When do the charges 2 and −5 bind the state (0,0,2)?

An electron in ℝ³ has H = −½Δ − 2/r_A + 5/r_B in atomic units, with A and B fixed R apart. In ξ = (r_A+r_B)/R and η = (r_B−r_A)/R, that state has axial angular momentum m = 2, no node in ξ and no node in η. We enclose the critical distance R* beyond which its energy E is negative.

Bounds are rounded outwards (lower ones down, upper ones up). Gaps and percentages come from the printed bounds, and the last table's shares are rounded down.

Far apart it is A's n = 3 parabolic state with n₁ = 0 and n₂ = 0, and E ≈ −2/9 + 5/R, whose first two terms cancel at R = 22.5. By scaling, a level once bound stays so as R grows. At zero energy, 2r_Ar_B·H splits into X = −∂(ξ²−1)∂ + 4/(ξ²−1) + 3Rξ and Y = −∂(1−η²)∂ + 4/(1−η²) − 7Rη. The state is bound exactly when X's lowest eigenvalue α and Y's lowest β have α + β < 0.
Put κ² = 6R and x = κ(ξ−1). Expand in Laguerre functions, f = x e^(−x/2) Σ cₖLₖ⁽²⁾(x), whose squared norms go as the binomials C(k+2,2). X is the diagonal κ(2k+3) + κ²/2 + ¼, plus D†D with D = x d/dx + ½, minus 2κ/(x+2κ). D†D is a sum of squares, Σ ¼C(k+2,2)[k·cₖ₋₁ − (k+3)cₖ₊₁]². The last term is −1 plus more squares, since f²x/(x+2κ) is the minimum of (f−d)² + xd²/(2κ) over a second series d with coefficients dₖ. On series Σ (2l+1)uₗPₗ⁽²⁾(η) of associated Legendre functions, Y has the form Σ C(l+2,4)[(2l+1)(l²+l−7R)uₗ² + 7R(l+3)(uₗ−uₗ₊₁)²]. Dropping squares lowers every eigenvalue, setting coefficients to zero raises it, and the negative pivots of Gaussian elimination count a form's negative eigenvalues. Forms are shown rounded, but their pivots come from the exact ones.

Take κ = 11.2, so R = 1568/75, and drop the squares that reach k ≥ 3 or l ≥ 12. X − 96 leaves a tail ≥ 66.7 and
−0.43c₀² + 65.91c₁² + 266.2c₂² + 0.25(3c₁)² + 0.75(c₀ − 4c₂)² + (c₀ − d₀)² + 3(c₁ − d₁)² + 6(c₂ − d₂)² + 0.1339(d₀ − d₁)² + 0.5357(d₁ − d₂)²,
with the pivots 1.13 (d₀), 0.438 (c₀), 3.62 (d₁), 68.7 (c₁), 6.45 (d₂), 258 (c₂), so α ≥ 96. Y + 96 leaves a tail ≥ 105 and this matrix:
l | diagonal | to l+1 | pivot
2 | 510 | −731.7 | 510
3 | 3780 | −4390 | 2730
4 | 15660 | −15366 | 8600
5 | 48510 | −40977 | 21052
6 | 125580 | −92198 | 45821
7 | 287280 | −184397 | 101764
8 | 599760 | −338061 | 265631
9 | 1166220 | −579533 | 735979
10 | 2141370 | −941741 | 1.69×10⁶
11 | 2.285×10⁶ | – | 1.76×10⁶
With no negative pivot, β ≥ −96, so R* ≥ 1568/75.

Take κ = 11.5, so R = 529/24, and zero the coefficients with k ≥ 3 or l ≥ 12. X − 101 leaves the form
−1.125c₀² + 65.63c₁² + 269.3c₂² + 0.25(3c₁)² + 0.75(c₀ − 4c₂)² + 1.5(2c₁)² + 2.5(3c₂)² + (c₀ − d₀)² + 3(c₁ − d₁)² + 6(c₂ − d₂)² + 0.1304(d₀ − d₁)² + 0.5217(d₁ − d₂)² + 1.304d₂²,
with the pivots 1.13 (d₀), −0.260 (c₀), 3.69 (d₁), 74.4 (c₁), 7.75 (d₂), 340 (c₂), so α < 101. Y + 101 leaves this matrix:
l | diagonal | to l+1 | pivot
2 | 535 | −771.5 | 535
3 | 3955 | −4629 | 2843
4 | 16335 | −16201 | 8798
5 | 50435 | −43202 | 20602
6 | 130130 | −97204 | 39538
7 | 296730 | −194408 | 57758
8 | 617610 | −356414 | −36743
9 | 1197570 | −610995 | 4.65×10⁶
10 | 2193345 | −992867 | 2.11×10⁶
11 | 3831685 | – | 3.37×10⁶
With one negative pivot, β < −101, so R* < 529/24.

With R tuned, longer cuts close in on R*:
Laguerre terms | Legendre terms | R* ≥ | R* < | gap/R* | time
2 | 2 | 7.77 | none | – | 10 ms
2 | 4 | 12.7 | 31.5 | 87% | 10 ms
2 | 6 | 18.2 | 22.5 | 20% | 10 ms
2 | 8 | 21.06 | 21.70 | 3.0% | 10 ms
3 | 10 | 21.6337 | 21.6400 | 0.029% | 20 ms
4 | 12 | 21.6379 | 21.6392 | 0.0060% | 20 ms
6 | 12 | 21.639046 | 21.639089 | 0.00020% | 30 ms
6 | 14 | 21.6390771 | 21.6390831 | 2.8×10⁻⁵% | 30 ms
The estimate 22.5 was 4.0% too large.

Past 21.6, separation at E < 0 encloses the energy:
R | E | share of −2/9, at least | large-R series
24 | [−0.0203, −0.0200] | 9.0% | −0.0139
28 | [−0.0474, −0.0473] | 21% | −0.0437
35 | [−0.0811, −0.0810] | 36% | −0.0794
43 | [−0.107, −0.106] | 47% | −0.106
65 | [−0.146, −0.145] | 65% | −0.145
110 | [−0.177, −0.176] | 79% | −0.177